Certifying the spin gap of a nine-site piece of the triangular lattice in the Hubbard model

The sites, with one orbital each, lie on a triangular grid:

   1
 2   3   4   5
       6   7   8
         9

The 14 nearest-neighbour bonds are 1–2–3–4–5, 6–7–8, 1–3, 3–6, 4–6, 4–7, 5–7, 5–8, 6–9 and 7–9. The Hamiltonian is H = −t Σ hᵢⱼ + U Σ nᵢ↑nᵢ↓, where hᵢⱼ = Σσ (c†ᵢσ cⱼσ + h.c.) hops along a bond. Here t = 1 and U = 8, so energies are in units of t.

For eight electrons in this finite lattice model, E(S) is the lowest energy with total spin S. Which spin lies lowest, and by how much?

Bounds are rounded outwards (lower ones down, upper ones up). Gaps and ratios come from the rounded numbers.

The one-electron levels are −3.513, −2.045, −1, −0.302, 0.789, 1, 1.386, 1.686 and 2, so eight free electrons close a shell below a gap of 1.091. Site by site, the frontier orbitals are (0.29, 0.29, −0.20, −0.58, −0.13, −0.07, 0.23, 0.31, 0.53) at −0.302 and (0.19, 0.19, −0.35, 0.22, 0.39, −0.33, 0.12, −0.64, 0.27) at 0.789. The table has the first four of the five possible spins.

S | multiplets | free electrons | E(S) ≤ (Lanczos vector)
0 | 5,292 | −13.72 | −6.278
1 | 7,560 | −12.63 | −5.907
2 | 2,700 | −10.63 | −5.348
3 | 315 | −7.20 | −4.283

The trial states suggest Δ = E(1) − E(0) ≈ 0.371, but a positive lower bound on Δ needs a lower bound on E(1) above −6.278. We minimize ⟨H⟩ over moments for which ⟨A†B⟩ is a positive semidefinite matrix, and verify the dual solution in interval arithmetic. The sector enters as ⟨A†Z⟩ = 0 for Z = Σnᵢ − 8 and the total Sᶻ − S and S⁺, which annihilate a multiplet's top state. Moments are averaged over the symmetry (1↔2). Rung 0 draws A and B from 1, cᵢσ, nᵢ, nᵢ↑nᵢ↓, cᵢ↑cᵢ↓ and the spins Sᵢ, and each later rung adds a family, all together with adjoints, spin-rotated images and i ↔ j.

rung | added | moments | seconds | E(0) ≥ | E(1) ≥ | Δ ≥ | Δ ≤
0 | – | 218 and 398 | 0.2 | −13.672 | −12.574 | −6.296 | 7.765
1 | nᵢ↓cᵢ↑ on the 9 sites | 304 and 570 | 0.3 | −7.635 | −7.373 | −1.095 | 1.728
2 | Sᶻᵢcⱼ↑ + S⁻ᵢcⱼ↓ on the 14 bonds | 839 and 1734 | 2.9 | −6.780 | −6.566 | −0.288 | 0.873
3 | Sᶻᵢcₖ↑ + S⁻ᵢcₖ↓ on the 13 pairs i, k two bonds apart | 1642 and 3603 | 18 | −6.652 | −6.430 | −0.152 | 0.745
4 | Sᵢ×Sⱼ on the 14 bonds | 1710 and 3755 | 22 | −6.652 | −6.430 | −0.152 | 0.745

No rung proves Δ > 0: the last leaves 0.523 between the bounds on E(1), which is 1.4 times the expected gap. The differences of each rung's two lower bounds, 0.262, 0.214, 0.222 and 0.222 from rung 1 on, are only estimates. At rung 2, a rotation-invariant mixture with only ⟨S²⟩ ≥ 2 has 839 moments and gives E(1) ≥ −6.849, a loss of 0.283. Keeping Sᶻ = 1 but dropping the condition on S⁺ gives −6.609, a loss of 0.043.

Some uncertified moments at rung 4, beside the symmetry-averaged trial states', are:

moment | S = 0, optimum | S = 0, trial | S = 1, optimum | S = 1, trial
⟨Sᶻ₁⟩ | 0.000 | 0.000 | 0.165 | 0.007
⟨Sᶻ₃⟩ | 0.000 | 0.000 | 0.031 | 0.238
⟨Sᶻ₄⟩ | 0.000 | 0.000 | 0.156 | 0.242
⟨Sᶻ₅⟩ | 0.000 | 0.000 | 0.043 | −0.104
⟨Sᶻ₆⟩ | 0.000 | 0.000 | 0.008 | −0.111
⟨Sᶻ₇⟩ | 0.000 | 0.000 | −0.011 | 0.021
⟨Sᶻ₈⟩ | 0.000 | 0.000 | 0.235 | 0.370
⟨Sᶻ₉⟩ | 0.000 | 0.000 | 0.208 | 0.330
⟨h₁₂⟩ | 0.866 | 0.955 | 0.637 | 0.945
⟨h₁₃⟩ | 0.549 | 0.448 | 0.590 | 0.417
⟨h₃₄⟩ | 0.789 | 0.864 | 0.650 | 0.420
⟨h₃₆⟩ | 0.640 | 0.601 | 0.674 | 0.732
⟨h₄₅⟩ | 0.652 | 0.557 | 0.615 | 0.525
⟨h₄₆⟩ | 0.621 | 0.671 | 0.612 | 0.614
⟨h₄₇⟩ | 0.339 | 0.236 | 0.470 | 0.707
⟨h₅₇⟩ | 0.553 | 0.463 | 0.693 | 0.867
electrons per orbital at −0.302 | 1.364 | 1.382 | 1.185 | 1.027
electrons per orbital at 0.789 | 0.507 | 0.474 | 0.686 | 0.903
electrons per orbital at 1.000 | 0.502 | 0.461 | 0.628 | 0.472
electrons per orbital at 1.386 | 0.358 | 0.433 | 0.342 | 0.449

For other values of U the first rungs give these lower bounds on Δ.

U | E(0) ≤ | E(1) ≤ | difference | rung 1 | rung 2
−8 | −36.208 | −31.331 | 4.877 | 3.183 | 3.540
−2 | −17.903 | −16.399 | 1.504 | 1.057 | 1.164
1 | −12.034 | −11.074 | 0.960 | 0.788 | 0.885
2 | −10.604 | −9.755 | 0.849 | 0.312 | 0.610
4 | −8.471 | −7.827 | 0.644 | −0.493 | 0.133
16 | −4.772 | −4.573 | 0.199 | −1.171 | −0.424